The Neumann gap of a decomino

· A B C
D E F G
H I J ·

With ∂ψ/∂n = 0 on the boundary of these 10 unit squares, the continuum −∇² has λ₁ = 0. Bound λ₂. Where does the comparison with a graph lose?

Bounds are rounded outwards (lower ones down, upper ones up). Widths come from the printed bounds.

Let m be the mean of ψ on a square. Over adjacent pairs, Σ(m − m′)² ≤ ∫|∇ψ|², and the variance within the squares is at most ∫|∇ψ|²/π². Adding the variances between and within them gives 1/λ₂ ≤ 1/a + 1/π², where a is the gap of the squares' graph Laplacian.

Dropping BF, CG, HI and IJ leaves a tree. Join every pair of squares by its path. By Cauchy–Schwarz, 10/a is at most the largest total length of the paths through one link.

link | smaller side | sizes | each side's summed distances to it | total length
AE | ABC | 3, 7 | 3, 9 | 3×7 + 7×3 + 3×9 = 69
EF | FGJ | 3, 7 | 2, 10 | 3×7 + 7×2 + 3×10 = 65
AB | BC | 2, 8 | 1, 16 | 2×8 + 8×1 + 2×16 = 56
DE | DH | 2, 8 | 1, 12 | 2×8 + 8×1 + 2×12 = 48
BC | C | 1, 9 | 0, 24 | 9 + 24 = 33
DH | H | 1, 9 | 0, 20 | 9 + 20 = 29
FG | G | 1, 9 | 0, 18 | 9 + 18 = 27
FJ | J | 1, 9 | 0, 18 | 9 + 18 = 27
EI | I | 1, 9 | 0, 14 | 9 + 14 = 23

So a ≥ 10/69 and λ₂ ≥ 0.142. The full Laplacian has the diagonal (2, 3, 2, 2, 4, 4, 2, 2, 3, 2). With 0.525 taken off it, the pivots are 1.48, 1.80, 0.919, 1.48, 1.71, 1.07, −3.41, 0.681, 0.206, 0.022. Only G's is negative, so a > 0.525 and λ₂ ≥ 0.498. From above, try a bilinear ψ with these corner values:

  ·   1   6  15  19
−16  −7   3  13  17
−17 −13  −3   7  16
−19 −15  −6  −1   ·

Summed from A to J, ∫|∇ψ|² = (544 + 580 + 120 + 352 + 816 + 816 + 352 + 120 + 580 + 544)/6 = 804, ∫ψ² = (286 + 3370 + 9276 + 6490 + 1308 + 1308 + 6490 + 9276 + 3370 + 286)/36 = 3455/3 and ∫ψ = 0. Without its mean, ψ gives λ₂ ≤ 0.699. On triangles of diameter h, Crouzeix–Raviart elements with Liu's correction, and conforming linear ones, give these lower and upper bounds:

h | edges | lower | upper | width/upper | time
1 | 67 | 0.568 | 0.692 | 18% | 9 ms
1/2 | 254 | 0.602 | 0.646 | 6.8% | 20 ms
1/4 | 988 | 0.614 | 0.631 | 2.7% | 30 ms
1/8 | 3896 | 0.6190 | 0.6249 | 0.94% | 0.2 s (also bounding λ₃ to λ₆)

Test each step on an accurate normalized trial state, of energy 0.6219 (uncertified). Its Σ(m − m′)² is 0.5061, which is 81% of that energy. Its means carry 95.23% of the norm, and their Rayleigh quotient on the graph is 0.531, against a ≈ 0.525. The largest jumps in m are 0.28 at EF, 0.26 at DE, 0.26 at FG and 0.22 at AB.